Raising a lower bound a few operators at a time: 6 electrons in 5 orbitals of formaldehyde oxide with the three bonds at C each 40° out of plane

Formaldehyde oxide (CH₂O₂, SMILES C=[O+][O-], with its heavy atoms numbered from the left), with the three bonds at C each 40° out of plane. Bond lengths in Å: C–O2 1.25; O2–O3 1.29; C–H4 1.08. We keep 6 electrons in 5 localized RHF/6-31G orbitals, and freeze the other 18. Filled in the mean field: 1 = σ(C–H4), 2 = π(C–O2), 3 = p(O3). Empty: 4 = π*(C–O2–O3), 5 = σ*(C–H4).

Let a_p and b_p remove an up and a down electron from orbital p, and E_pq = a_p†a_q + b_p†b_q. Then H = Σ h_pq E_pq + ½ Σ (pq|rs) (E_pq E_rs − δ_qr E_ps) is defined by these rounded integrals, with h_pq = h_qp and (pq|rs) = (qp|rs) = (rs|pq). Any others are set to zero. That can drop small repulsion integrals, apart from their mean field, which we add to h. With that and the rounding, this H is only a model of the active space. Energies are in millihartree.
h11 = −2712, h22 = −2624, h33 = −2272, h44 = −2230, h55 = −1876, h12 = 83, h13 = −31, h14 = 31, h15 = −129, h23 = −116, h24 = 62, h25 = −2, h34 = 76, h35 = 6, h45 = −90
(11|11) = 678, (11|22) = 390, (11|33) = 275, (11|44) = 399, (11|55) = 624, (22|22) = 540, (22|33) = 335, (22|44) = 497, (22|55) = 384, (33|33) = 606, (33|44) = 394, (33|55) = 275, (44|44) = 505, (44|55) = 387, (55|55) = 627
(12|12) = 23, (13|13) = 7, (14|14) = 24, (15|15) = 158, (23|23) = 34, (24|24) = 154, (25|25) = 21, (34|34) = 114, (35|35) = 5, (45|45) = 18
(11|12) = −25, (11|13) = 17, (11|14) = −20, (11|15) = 21, (11|23) = −38, (11|24) = 67, (11|25) = 36, (11|34) = −69, (11|35) = −17, (11|45) = −9, (22|12) = 4, (22|15) = 48, (22|23) = 23, (22|24) = −76, (22|25) = −27, (22|34) = −79, (33|15) = 6, (33|23) = 41, (33|24) = −38, (33|25) = −4, (33|34) = 142, (33|35) = 8, (33|45) = 10, (44|12) = 12, (44|13) = −4, (44|14) = 5, (44|15) = 69, (44|23) = 8, (44|24) = −27, (44|25) = −22, (44|34) = −46, (55|12) = −32, (55|13) = 19, (55|14) = −22, (55|15) = −24, (55|23) = −33, (55|24) = 56, (55|25) = 33, (55|34) = −63, (55|35) = −16, (55|45) = −12
(12|13) = −12, (12|14) = 20, (12|15) = 33, (12|23) = −4, (12|24) = 11, (12|34) = −7, (12|45) = 8, (13|14) = −12, (13|15) = −16, (13|24) = −7, (13|45) = −5, (14|15) = 15, (14|23) = −6, (14|24) = 15, (14|25) = 6, (14|34) = −4, (14|45) = 12, (15|23) = −18, (15|24) = 38, (15|25) = −22, (15|34) = −33, (15|35) = 10, (15|45) = −11, (23|24) = −67, (23|25) = −4, (23|34) = 23, (23|45) = 10, (24|25) = 13, (24|34) = −18, (24|45) = −20, (25|34) = 8, (25|35) = −8, (25|45) = 11, (34|35) = 4, (34|45) = 8, (35|45) = −7

E₀ is the lowest energy of this finite-basis H for 6 electrons with total spin 0. ⟨H⟩ is linear in the moments γ_pq = ⟨E_pq⟩ and Γ(pq|rs) = ⟨E_pq E_rs⟩ − δ_qr γ_ps, the spin-free one- and two-electron reduced density matrices (RDMs). As H is real, we can take the state to be real, with γ_pq = γ_qp and Γ(pq|rs) = Γ(rs|pq) = Γ(qp|sr). Minimizing ⟨H⟩ over all values of the moments that meet a chosen set of necessary conditions is a semidefinite program, and gives a lower bound (the variational 2-RDM method, or bootstrap).

Our operators are the excitations E_pq, the triplet excitations M_pq = √6 b_p†a_q, the singlet pairs S_pq = b_q a_p + b_p a_q, the triplet pairs T_pq = √6 a_q a_p, the hole pairs S† and T†, and c_p = √2 a_p and c†. The square roots only clear fractions. Averaging a state over all directions of its spin leaves γ and Γ unchanged, so we always do so, for trial states too. Then γ and Γ determine the averages of our operators' products. Normal ordering gives
⟨E_pq†E_rs⟩ = δ_pr γ_qs + Γ(qp|rs)
⟨M_pq†M_rs⟩ = 3δ_pr γ_qs − Γ(qp|rs) − 2Γ(qs|rp)
⟨S_pq†S_rs⟩ = Γ(pr|qs) + Γ(ps|qr)

The N-representability conditions that we impose are:
- Sum rules, two for the number of electrons and one for the total spin: Σ γ_pp = 6, Σ_r Γ(pq|rr) = 5γ_pq and Σ_r Γ(pr|rq) = −γ_pq.
- Box bounds: 0 ≤ γ_pp ≤ 2, 0 ≤ Γ(pp|qq) ≤ 4, and any other γ is within ±1 and Γ within ±2.
- ⟨A†A⟩ ≥ 0 for each single operator A above.
- The square O†O has ⟨O†O⟩ ≥ 0 for every real combination O of the operators in a chosen basis, so that their moment matrix ⟨A†B⟩ is positive semidefinite. It has a block for each type of operator, and the constant 1 counts as type E. Complete blocks give the P (S, T), Q (S†, T†) and G (E, M) conditions.

This H is small enough to diagonalize, so we do that first. To make a trial state, we take the main kets of the exact lowest state, and optimize and round their amplitudes. This trial state, which we don't normalize, gives an upper bound. In its kets, pq creates the singlet pair a_p†b_q† + a_q†b_p†, and pp creates a_p†b_p†.
ψ = 100|11 22 33⟩ − 18|11 33 44⟩ − 16|11 22 44⟩ − 10|22 33 55⟩ − 8|11 23 44⟩ − 4|11 22 34⟩ + 4|12 33 44⟩ − 3|11 33 45⟩ − 2|11 22 45⟩ − 2|13 22 44⟩ − 2|14 22 33⟩ + 2|15 22 34⟩ − 2|22 33 44⟩ − 2|22 33 45⟩ + 2|22 44 55⟩ + 2|33 44 55⟩ − |11 23 45⟩ − |11 33 55⟩ + |12 33 45⟩ − |12 33 55⟩ − |15 22 33⟩ + |15 22 44⟩ − |15 24 33⟩ + |23 44 55⟩
Its energy is U ≈ −9594.099, and its correlation energy, counted from its first ket, is 74. The orbitals hold 1.97, 1.92, 1.93, 0.15 and 0.03 electrons. By the gap we mean U minus the lower bound, and by a gain or loss a rise or fall of the lower bound. We also solve with complete blocks beforehand, and use that bound and E₀ to judge our progress and decide when to stop.

We start with these operators in the basis:
Complete blocks: S†, T†
The bound is then −9747.4.

At each step we look for single operators or small groups that would rule out the current minimizer, and shortlist them, mainly by cheap estimates that use ψ. We try each candidate by solving again, and keep the one that raises the bound most per operator. Those that we show or work through are picked afterwards: the winner, and a sample that favours large gains and violations. Choices are made before rounding, and ties or very near ties are broken arbitrarily. Gains, losses and computed bounds follow from the rounded gaps, so a very small gain or loss shows as zero. Moments, matrix entries, weights and other diagnostics are each rounded from unrounded values, so they can disagree in the last digits, or show as zero when small. Numbers are computed in floating point unless they are called proved. Proved bounds are rounded outwards, and the windows between them come from the printed numbers, as do percentages. By the minimizer we mean the optimal moments, taken near their analytic centre if they aren't unique.

The dual solution is a certificate: it writes ⟨H⟩ as the bound plus nonnegative terms, such as weighted squares. A term's slack is its value in ψ, so the slacks add up to the gap and show where the bound, or ψ, falls short. In a tight certificate, an operator's square can therefore have a large weight only if the operator nearly annihilates ψ. A certificate's split into squares isn't unique, so squares that we quote in different places can come from different splits. If a square averages to −v at the minimizer, forcing it up to zero should raise the bound by about kv²/2, where k is its stiffness. A new operator often gains more than that, since it allows other squares too. One extra solve gives the stiffness of every square: 1/k = gᵀ(∇²Φ)⁻¹g, where g is the gradient of that average with respect to the independent moments, and Φ = −μ Σ log det is the interior-point solver's barrier, summed over the blocks and scalar inequalities, at the central path's point with μ = gap/200.

Step 1. The gap is 153.3. We try 22 candidates, and show 9.
Terms with most slack, taking at most one from each block: the square of S24† − 0.93 S25† − 0.85 S14† − 0.71 S45† + … with weight 49 has 56; the square of T13† − 0.96 T12† − 0.61 T24† − 0.34 T14† + … with weight 47 has 26.
(a) The minimizer has Γ(45|55) = 1.19 (0.00 in ψ; coefficient −24 in ⟨H⟩, counting every term with this moment), Γ(45|45) = −1.77 (0.01 in ψ; coefficient 18 in ⟨H⟩), γ44 = 0.16, γ45 = 0.06, γ55 = 0.11, Γ(45|54) = −0.02 and Γ(55|55) = 0. For O = E45 + E54 − 0.9 E55,
⟨O†O⟩ = [γ55 + Γ(45|54)] + [γ44 + Γ(45|54)] + 0.81[γ55 + Γ(55|55)] + 2Γ(45|45) − 1.8Γ(45|55) − 1.8[γ45 + Γ(45|55)] = 0.09 + 0.14 + 0.09 − 3.54 − 2.14 − 2.25 = −7.61, against 0.17 in ψ.
Adding E45, E54 and E55 would give the enlarged matrix the lowest eigenvalue −2.7, whose eigenvector's square has stiffness 19, which suggests a gain of 69. They gain 35.0.
(b) The minimizer has Γ(44|55) = 0.17. For O = M45 − M54,
⟨O†O⟩ = [3γ55 − 2Γ(44|55) − Γ(45|54)] + [3γ44 − 2Γ(44|55) − Γ(45|54)] + 6Γ(45|45) = 0.01 + 0.16 − 10.62 = −10.45, against 0.5 in ψ.
Adding M45 and M54 would give eigenvalue −5.2 and stiffness 6.6, so we expect 89. They gain 21.7.
(c) The minimizer has Γ(44|45) = −1.11 (0.02 in ψ; coefficient 0 in ⟨H⟩) and Γ(44|44) = 0.09. For O = E45 + E54 + 0.8 E44,
⟨O†O⟩ = [γ55 + Γ(45|54)] + [γ44 + Γ(45|54)] + 0.64[γ44 + Γ(44|44)] + 2Γ(45|45) + 1.6[γ45 + Γ(44|45)] + 1.6Γ(44|45) = 0.09 + 0.14 + 0.16 − 3.54 − 1.68 − 1.78 = −6.61, against 0.49 in ψ.
Adding E44, E45 and E54 would give eigenvalue −2.5 and stiffness 18, so we expect 56. They gain 30.2.
Gains from other candidates: E45 and E55 → 13.2; E54 and E55 → 13.5; M24 and M45 → 16.4; M35 and M44 → 9.1; M54 and M55 → 11.5; S44 and S55 → 21.6.
We keep E45, E54 and E55.

Step 2. The gap is 118.3. We try 29 candidates, and show 7.
Slack in each block or other part of the certificate, leaving out any that rounds to zero: single operators 3, E 1, S† 81, T† 33.
(a) The minimizer has Γ(24|54) = 0.16 (0.00 in ψ; coefficient −40 in ⟨H⟩) and Γ(15|24) = −0.40 (−0.06 in ψ; coefficient 76 in ⟨H⟩). For A = E24, B = E45, C = E51 and D = E42,
⟨A†A⟩ = γ44 + Γ(24|42) = 0.14
⟨A†B⟩ = Γ(24|54) = 0.16, ⟨B†B⟩ = γ55 + Γ(45|54) = 0.08
⟨A†C⟩ = Γ(15|24) = −0.40, ⟨B†C⟩ = Γ(15|45) = 0.13, ⟨C†C⟩ = γ11 + Γ(15|51) = 1.88
⟨A†D⟩ = Γ(24|24) = −0.33, ⟨B†D⟩ = γ25 + Γ(24|45) = 0.16, ⟨C†D⟩ = Γ(15|42) = −0.03, ⟨D†D⟩ = γ22 + Γ(24|42) = 1.76
So O = A − 0.9B + 0.3C + 0.2D has ⟨O†O⟩ = −0.35, against 0.19 in ψ.
Adding E24, E42 and E51 would give eigenvalue −0.34 and stiffness 280, so we expect 16. They gain 24.1, and separately they gain 7.5, 0.9 and 0.0.
(b) The minimizer has Γ(24|55) = −0.20 (0.00 in ψ; coefficient 112 in ⟨H⟩), Γ(44|55) = 0.18 (0.01 in ψ), Γ(25|54) = −0.15 (0.00 in ψ; coefficient 22 in ⟨H⟩), γ55 = 0.11, Γ(22|55) = 0.17, Γ(25|52) = −0.03 and Γ(45|54) = −0.03. For O = M25 − M45,
⟨O†O⟩ = [3γ55 − 2Γ(22|55) − Γ(25|52)] + [3γ55 − 2Γ(44|55) − Γ(45|54)] + 2[2Γ(24|55) + Γ(25|54)] = 0.02 + 0.00 − 1.10 = −1.08, against 0.07 in ψ.
Adding M25 and M45 would give eigenvalue −0.54 and stiffness 100, so we expect 15. They gain 14.7.
Gains from other candidates: E14 → 1.1; E24 → 7.5; E42 → 0.9; M25, M34 and M45 → 17.5; S25 and S45 → 5.8.
We keep E24, E42 and E51. The new certificate has E51 in the square of E24 − 0.35 E54 + 0.3 E55 + 0.12 E51 + …, with weight 122, and its cross terms with E51 supply 29 of the coefficient 76 of Γ(15|24) in ⟨H⟩.

Step 3. The gap is 94.2. We try 25 candidates, and show 9.
Terms with most slack: the square of S14† + 0.48 S12† − 0.47 S13† − 0.41 S24† + … with weight 71 has 27; the square of T13† − 0.65 T14† − 0.61 T12† + 0.24 T45† + … with weight 59 has 18.
(a) The minimizer has Γ(15|55) = 0.22 (0.00 in ψ; coefficient −48 in ⟨H⟩), γ11 = 1.89, γ15 = 0.08, γ55 = 0.10, Γ(15|15) = −0.37, Γ(15|51) = −0.02 and Γ(55|55) = 0.09. For O = E15 − 0.8 E55 + 0.3 E51,
⟨O†O⟩ = [γ55 + Γ(15|51)] + 0.64[γ55 + Γ(55|55)] + 0.09[γ11 + Γ(15|51)] − 1.6Γ(15|55) + 0.6Γ(15|15) − 0.48[γ15 + Γ(15|55)] = 0.08 + 0.12 + 0.17 − 0.35 − 0.22 − 0.14 = −0.34, against 0.12 in ψ.
Adding E15 would give eigenvalue −0.30 and stiffness 320, so we expect 14. It gains 19.1.
(b) The minimizer has Γ(13|45) = −0.06 (0.01 in ψ; coefficient −10 in ⟨H⟩) and Γ(45|55) = −0.05 (0.00 in ψ; coefficient −24 in ⟨H⟩). For A = E45, B = E31, C = E55 and D = E51,
⟨A†A⟩ = γ55 + Γ(45|54) = 0.083
⟨A†B⟩ = Γ(13|45) = −0.0587, ⟨B†B⟩ = γ11 + Γ(13|31) = 0.087
⟨A†C⟩ = Γ(45|55) = −0.052, ⟨B†C⟩ = Γ(13|55) = −0.001, ⟨C†C⟩ = γ55 + Γ(55|55) = 0.186
⟨A†D⟩ = Γ(15|45) = 0.129, ⟨B†D⟩ = Γ(13|51) = 0.048, ⟨C†D⟩ = γ15 + Γ(15|55) = 0.296, ⟨D†D⟩ = γ11 + Γ(15|51) = 1.87
So O = A + 0.7B + 0.5C − 0.2D has ⟨O†O⟩ = −0.012, against 0.18 in ψ.
Adding E31 would give eigenvalue −0.031 and stiffness 510, so we expect 0.2. It gains 0.7.
Gains from other candidates: the constant → 0.8; E11 → 1.1; E15, E34 and E43 → 51.2; E15, E34 and E44 → 36.3; E25 → 4.2; M15 and M55 → 5.1; S15, S25 and S55 → 17.0.
We keep E15, which moves an electron from σ*(C–H4) to σ(C–H4). To see why E15 and E51 go together, note that E15|22 33 55⟩ = E51|11 22 33⟩. These kets have amplitudes −10 and 100 in ψ, so they cancel in E15 + 0.1 E51. Its square averages to 0.0064 in ψ, against 0.026 for E15 alone. The new certificate has E15 in the square of E15 − 0.31 E55 + 0.3 E24 + 0.18 E51 + …, with weight 133, and its cross terms with E15 supply 49 of the coefficient 158 of Γ(15|15) in ⟨H⟩.

Step 4. The gap is 75.1. We try 25 candidates, and show 9.
(a) The minimizer has Γ(25|55) = −0.15 (0.00 in ψ; coefficient 66 in ⟨H⟩), Γ(22|55) = 0.15, Γ(24|55) = −0.07, Γ(25|52) = −0.11, Γ(25|54) = −0.07, Γ(44|55) = 0.18, Γ(45|54) = −0.04, Γ(45|55) = −0.05 and Γ(55|55) = 0.05. For O = S25 + 0.9 S55 + 0.5 S45,
⟨O†O⟩ = [Γ(22|55) + Γ(25|52)] + 1.62Γ(55|55) + 0.25[Γ(44|55) + Γ(45|54)] + 3.6Γ(25|55) + [Γ(24|55) + Γ(25|54)] + 1.8Γ(45|55) = 0.04 + 0.08 + 0.04 − 0.54 − 0.14 − 0.09 = −0.61, against 0.065 in ψ.
Adding S25, S45 and S55 would give eigenvalue −0.29 and stiffness 100, so we expect 4.2. They gain 3.6.
(b) The minimizer has Γ(45|45) = −0.11 (0.01 in ψ; coefficient 18 in ⟨H⟩) and γ33 = 1.79 (1.93 in ψ). For A = E45, B = E13 and C = E54,
⟨A†A⟩ = γ55 + Γ(45|54) = 0.0641
⟨A†B⟩ = Γ(13|54) = −0.0012, ⟨B†B⟩ = γ33 + Γ(13|31) = 0.033
⟨A†C⟩ = Γ(45|45) = −0.1109, ⟨B†C⟩ = Γ(13|45) = −0.0464, ⟨C†C⟩ = γ44 + Γ(45|54) = 0.247
So O = A + 0.8B + 0.6C has ⟨O†O⟩ = −0.0054, against 0.13 in ψ.
Adding E13 would give eigenvalue −0.014 and stiffness 1200, so we expect 0.1. It gains 0.8.
(c) The minimizer has Γ(15|34) = 0.65 (0.07 in ψ; coefficient −66 in ⟨H⟩), γ33 = 1.79, γ55 = 0.11, Γ(15|51) = −0.02 and Γ(34|43) = −0.08. For O = E15 − 0.4 E43,
⟨O†O⟩ = [γ55 + Γ(15|51)] + 0.16[γ33 + Γ(34|43)] − 0.8Γ(15|34) = 0.090 + 0.274 − 0.520 = −0.156, against 0.26 in ψ.
Adding E43 would give eigenvalue −0.25 and stiffness 540, so we expect 17. It gains 26.3.
Gains from other candidates: the constant → 0.8; E32 → 1.2; E33, E34 and E43 → 33.9; E34 and E43 → 32.1; E53 → 1.5; M35 and M45 → 3.2.
We keep E43, which moves an electron from p(O3) to π*(C–O2–O3).

Step 5. The gap is 48.8. We try 25 candidates, and show 8.
The off-diagonal moments that lower the minimizer's energy most, relative to ψ, are Γ(33|34) = −0.20 (−0.07 in ψ; coefficient 284 in ⟨H⟩), γ34 = −0.18 (−0.06 in ψ; coefficient 152 in ⟨H⟩) and Γ(23|42) = 0.18 (0.06 in ψ; coefficient −134 in ⟨H⟩).
add | lowest eigenvector of the enlarged matrix | eigenvalue −v | eigenvector's square in ψ | k | kv²/2 | gain
E23 | 0.7 E45 − 0.4 E23 + 0.4 E55 + 0.4 E54 + … | −0.026 | 0.060 | 920 | 0.3 | 1.1
E25 | 0.7 E25 + 0.4 E55 + 0.4 E45 + 0.3 E54 + … | −0.23 | 0.048 | 400 | 11 | 13.3
E25, E44, E52 | 0.6 E25 + 0.4 E55 + 0.4 E45 − 0.4 E44 + … | −0.37 | 0.088 | 170 | 12 | 18.8
E34 | 0.7 E34 − 0.5 E15 + 0.3 E54 + 0.2 E43 + … | −0.12 | 0.039 | 290 | 2.1 | 5.8
E41 | 0.6 E24 + 0.5 E45 + 0.5 E15 + 0.08 E41 + … | −0.012 | 0.027 | 2200 | 0.2 | 1.0
E53 | 0.7 E24 + 0.6 E55 − 0.3 E15 − 0.1 E53 + … | −0.020 | 0.037 | 4500 | 0.9 | 2.0
M25, M55 | 0.7 M25 − 0.7 M55 | −0.36 | 0.015 | 53 | 3.4 | 3.0
S25, S55 | 0.7 S25 + 0.7 S55 | −0.30 | 0.031 | 130 | 5.9 | 5.0
We keep E25, which moves an electron from σ*(C–H4) to π(C–O2). Since E25 takes an electron from the nearly empty σ*(C–H4), it nearly annihilates ψ, and its square averages to only 0.0031 there. The new certificate has E25 in the square of E25 − 0.34 E15 + 0.26 E55 + 0.26 E45 + …, with weight 126, and its cross terms with E25 supply all of the coefficient 66 of Γ(25|55) in ⟨H⟩.

Step 6. The gap is 35.5. We try 25 candidates, and show 7.
(a) The minimizer has Γ(15|43) = 0.08 (−0.02 in ψ; coefficient −66 in ⟨H⟩) and Γ(15|34) = 0.20 (0.07 in ψ; coefficient −66 in ⟨H⟩). For A = E15, B = E34, C = E43 and D = E51,
⟨A†A⟩ = γ55 + Γ(15|51) = 0.08
⟨A†B⟩ = Γ(15|43) = 0.08, ⟨B†B⟩ = γ44 + Γ(34|43) = 0.14
⟨A†C⟩ = Γ(15|34) = 0.20, ⟨B†C⟩ = Γ(34|34) = −0.39, ⟨C†C⟩ = γ33 + Γ(34|43) = 1.80
⟨A†D⟩ = Γ(15|15) = −0.28, ⟨B†D⟩ = Γ(15|34) = 0.20, ⟨C†D⟩ = Γ(15|43) = 0.08, ⟨D†D⟩ = γ11 + Γ(15|51) = 1.91
So O = A − 0.9B − 0.3C + 0.2D has ⟨O†O⟩ = −0.24, against 0.063 in ψ.
Adding E34 would give eigenvalue −0.23 and stiffness 230, so we expect 6.1. It gains 9.3.
(b) The minimizer has Γ(35|54) = 0.156 (0.00 in ψ; coefficient −14 in ⟨H⟩), γ55 = 0.095, Γ(35|53) = −0.03 and Γ(45|54) = 0.02. For O = E35 − 0.8 E45,
⟨O†O⟩ = [γ55 + Γ(35|53)] + 0.64[γ55 + Γ(45|54)] − 1.6Γ(35|54) = 0.065 + 0.074 − 0.250 = −0.111, against 0.021 in ψ.
Adding E35 would give eigenvalue −0.093 and stiffness 330, so we expect 1.4. It gains 2.1.
(c) The minimizer has Γ(55|55) = 0 (0.021 in ψ), Γ(15|15) = −0.28 (−0.20 in ψ; coefficient 158 in ⟨H⟩) and Γ(11|11) = 1.90. For O = S55 + 0.1 S11,
⟨O†O⟩ = 2Γ(55|55) + 0.02Γ(11|11) + 0.4Γ(15|15) = 0.000 + 0.038 − 0.112 = −0.074, against 0.0014 in ψ.
Adding S11 and S55 would give eigenvalue −0.079 and stiffness 440, so we expect 1.4. They gain 1.0.
Gains from other candidates: E23 → 1.0; E32 → 1.1; E44 → 4.8; M35, M44 and M45 → 3.4.
We keep E34, which moves an electron from π*(C–O2–O3) to p(O3). Note that E34|11 22 44⟩ = E43|11 22 33⟩. These kets have amplitudes −16 and 100 in ψ, so they cancel in E34 + 0.16 E43. Its square averages to 0.023 in ψ, against 0.070 for E34 alone. The new certificate has E34 in the square of E15 − 0.99 E34 + 0.73 E24 − 0.34 E43 + …, with weight 33, and its cross terms with E34 supply −64 of the coefficient −66 of Γ(15|43) in ⟨H⟩.

Step 7. The gap is 26.20. We try 24 candidates, and show 8.
Slack by part: single operators 2.0, E 8.7, S† 11.3, T† 4.2.
Terms with most slack: the square of S11† + 0.72 S22† + 0.58 S33† + 0.38 S44† + … with weight 42 has 5; the square of E15 − 0.52 E25 − 0.3 E55 + 0.18 E24 + … with weight 213 has 4.4.
(a) The minimizer has Γ(14|54) = −0.11 (0.00 in ψ; coefficient 24 in ⟨H⟩), Γ(44|55) = 0.10 (0.01 in ψ), γ44 = 0.21, γ55 = 0.07, Γ(11|44) = 0.35, Γ(14|41) = −0.18 and Γ(45|54) = 0.01. For O = M45 − 0.9 M14,
⟨O†O⟩ = [3γ55 − 2Γ(44|55) − Γ(45|54)] + 0.81[3γ44 − 2Γ(11|44) − Γ(14|41)] + 5.4Γ(14|54) = 0.00 + 0.09 − 0.59 = −0.50, against 0.082 in ψ.
Adding M14 and M45 would give eigenvalue −0.28 and stiffness 34, so we expect 1.3. They gain 1.17.
(b) The minimizer has Γ(25|55) = −0.04 (0.00 in ψ; coefficient 66 in ⟨H⟩) and Γ(44|55) = 0.10 (0.01 in ψ). For A = E25, B = E55, C = E44 and D = E54,
⟨A†A⟩ = γ55 + Γ(25|52) = 0.024
⟨A†B⟩ = Γ(25|55) = −0.043, ⟨B†B⟩ = γ55 + Γ(55|55) = 0.096
⟨A†C⟩ = Γ(25|44) = 0.052, ⟨B†C⟩ = Γ(44|55) = 0.100, ⟨C†C⟩ = γ44 + Γ(44|44) = 0.35
⟨A†D⟩ = Γ(25|45) = −0.029, ⟨B†D⟩ = γ45 + Γ(45|55) = 0.104, ⟨C†D⟩ = Γ(44|45) = −0.03, ⟨D†D⟩ = γ44 + Γ(45|54) = 0.22
So O = A + 0.9B − 0.4C − 0.3D has ⟨O†O⟩ = −0.059, against 0.084 in ψ.
Adding E44 would give eigenvalue −0.046 and stiffness 880, so we expect 0.93. It gains 3.27.
Gains from other candidates: E12 → 0.58; E14 → 1.38; E31 → 0.48; E53 → 1.01; M14, M44 and M45 → 2.39; S15, S33 and S44 → 0.66.
We keep E44, which counts the electrons in π*(C–O2–O3). The new certificate has E44 in the square of E15 − 0.93 E25 − 0.74 E55 + 0.23 E44 + 0.13 E51 + …, with weight 75, and its cross terms with E44 supply 38 of the coefficient 138 of Γ(15|44) in ⟨H⟩.

Step 8. The gap is 22.93. We try 22 candidates.
As a check, we then solve for each operator not yet in block E, with these gains: the constant → 0.91; E11 → 0.86; E12 → 1.34; E13 → 0.77; E14 → 1.82; E21 → 1.34; E22 → 0.93; E23 → 1.06; E31 → 1.14; E32 → 3.04; E33 → 1.07; E35 → 2.18; E41 → 0.80; E52 → 0.60; E53 → 0.86.
The best of these is also the best of our candidates. We keep E32, which moves an electron from π(C–O2) to p(O3). Since E32 puts an electron into the nearly full p(O3), it nearly annihilates ψ, and its square averages to only 0.079 there. The new certificate has E32 in the square of E15 − 0.96 E25 − 0.8 E24 − 0.36 E32 − 0.23 E45 + …, with weight 60, and its cross terms with E32 supply 10 of the coefficient 20 of Γ(23|45) in ⟨H⟩.

Step 9. The gap is 19.89. We try 23 candidates, and show 8.
add | eigenvector | −v | in ψ | k | kv²/2 | gain
E12 | 0.6 E12 − 0.5 E25 − 0.5 E55 + 0.3 E54 + … | −0.018 | 0.023 | 3300 | 0.53 | 0.91
E14 | 0.7 E14 + 0.6 E45 − 0.2 E55 − 0.2 E34 + … | −0.11 | 0.020 | 300 | 1.8 | 1.76
E22 | 0.9 E34 − 0.3 E45 + 0.2 E15 + 0.08 E22 + … | −0.024 | 0.018 | 1600 | 0.46 | 0.74
E35 | 0.8 E35 − 0.4 E34 − 0.3 E54 − 0.2 E55 + … | −0.083 | 0.026 | 220 | 0.76 | 1.77
M14, M45 | 0.8 M45 − 0.7 M14 | −0.33 | 0.046 | 33 | 1.8 | 1.43
M45, M55 | 0.8 M45 + 0.6 M55 | −0.085 | 0.034 | 160 | 0.58 | 0.97
S15, S33, S44 | 0.8 S15 + 0.6 S44 + 0.1 S33 | −0.16 | 0.076 | 83 | 1.1 | 0.94
S15, S44 | 0.9 S15 + 0.5 S44 | −0.12 | 0.081 | 95 | 0.68 | 0.77
We keep E35, which moves an electron from σ*(C–H4) to p(O3). The new certificate has E35 in the square of E15 + 0.94 E35 − 0.85 E34 − 0.53 E24 + …, with weight 31, and its cross terms with E35 supply −49 of the coefficient −180 of γ45 in ⟨H⟩.

Step 10. The gap is 18.12. We try 22 candidates, and show 6.
Terms with most slack: the square of E24 − 0.63 E34 + 0.52 E15 + 0.47 E55 + … with weight 68 has 3.3; the square of S11† + 0.81 S15† + 0.78 S22† + 0.6 S12† + … with weight 34 has 2.9.
add | eigenvector | −v | in ψ | k | kv²/2 | gain
E14 | 0.7 E14 + 0.6 E45 − 0.2 E55 − 0.1 E34 + … | −0.11 | 0.018 | 330 | 2.0 | 1.75
E22 | 0.8 E34 + 0.3 E15 − 0.3 E35 + 0.07 E22 + … | −0.016 | 0.011 | 3100 | 0.40 | 0.68
M14, M45 | 0.8 M45 − 0.7 M14 | −0.33 | 0.046 | 37 | 2.0 | 1.49
M44, M45 | 0.8 M45 − 0.6 M44 | −0.090 | 0.037 | 190 | 0.77 | 0.98
M45, M55 | 0.8 M45 + 0.6 M55 | −0.071 | 0.037 | 210 | 0.53 | 0.87
S15, S44 | 0.9 S15 + 0.5 S44 | −0.13 | 0.078 | 120 | 1.0 | 1.01
We keep E14, which moves an electron from π*(C–O2–O3) to σ(C–H4). The new certificate has E14 in the square of E14 + 0.97 E24 + 0.71 E25 + 0.53 E45 + …, with weight 15, and its cross terms with E14 supply 16 of the coefficient 24 of Γ(14|54) in ⟨H⟩.

In tables, O combines the new operators, and perhaps some already in the basis, so that its square has a negative average at the minimizer.

Steps 11 to 14, showing only what we keep:
step | gap | add | O | ⟨O†O⟩ | in ψ | gain
11 | 16.37 | E41 | E24 + 0.5 E14 + 0.2 E42 + 0.1 E41 − 0.1 E43 + 0.05 E51 | −0.0077 | 0.0085 | 1.51
12 | 14.86 | E22 | E15 + 0.6 E34 + 0.1 E43 + 0.1 E51 + 0.08 E22 | −0.011 | 0.014 | 0.89
13 | 13.97 | E11 | E15 − 0.7 E55 − 0.5 E11 + 0.5 E22 + 0.3 E44 + 0.1 E51 | −0.020 | 0.026 | 2.05
14 | 11.92 | 1 | E55 + 0.9 E25 + 0.57 E11 − 0.3 E14 − 0.1 E44 − 1.1 | −0.0085 | 0.020 | 1.42

With 18 operators added, the bound is −9604.60 and the gap is 10.50. We stop here to keep the program small.

To judge what completing one block would gain, we can add up kv²/2 over the negative eigenvectors that it would have at the last minimizer:
block | lowest eigenvalue | Σ kv²/2 | gain
E | −0.025 | 1.9 | 3.10
M | −0.089 | 2.4 | 3.88
S | −0.12 | 0.44 | 3.08
T | 0.0004 | 0 | 0.00
Completing every block, which gives all of P, Q and G, would leave a gap of 3.15. Adding the T1 and T2 conditions as well, ⟨O†O + OO†⟩ ≥ 0 for every cubic O, would leave 1.300.

Call an orbital full if it holds over 1.5 electrons in ψ, empty if under 0.5, and otherwise half-full. This is what the bound loses when a whole class of operators is taken out of the basis, leaving aside the constant and any linear operators:
block | takes electrons from | puts them into | operators | loss
E | full | full | 3 | 6.04
E | empty | full | 6 | 100.5
E | full | empty | 4 | 67.3
E | empty | empty | 4 | 99.5
S† | – | full, full | 6 | 1014
S† | – | empty, full | 6 | 492
S† | – | empty, empty | 3 | 149.3
T† | – | full, full | 3 | 10.05
T† | – | empty, full | 6 | 14.55
T† | – | empty, empty | 1 | 1.00

The sum-of-squares certificate for the conditions that we chose, rounded to rational numbers and verified in exact arithmetic, proves E₀ ≥ −9604.61. These are some of its main squares:
weight | operator | slack
360 | E15 − 0.22 E25 − 0.14 E55 + 0.13 E51 + … | 1.2
184 | E24 + 0.38 E55 + 0.3 E11 − 0.76 + … | 0.8
137 | S33† + 0.62 S34† + 0.19 S24† + 0.14 S44† + … | 0.2
113 | S11† + 0.13 S25† + 0.13 S55† + 0.11 S13† + … | 0.8
104 | E34 − 0.34 E55 − 0.27 E11 + 0.74 + … | 0.4
98 | S22† − 0.43 S34† − 0.22 S24† + 0.21 S44† + … | 0.9
The sum E11 + E55 counts the electrons in σ(C–H4) and σ*(C–H4) together, and that number fluctuates much less than its parts: its variance is 0.010 in ψ, against 0.047 for E55 alone.

With the trial state, we have proved −9604.61 ≤ E₀ ≤ −9594.09, a window of 10.52, or 14% of ψ's correlation energy. Our earlier diagonalization gave E₀ ≈ −9595.37, so the lower bound is off by 9.24 and the upper by 1.28.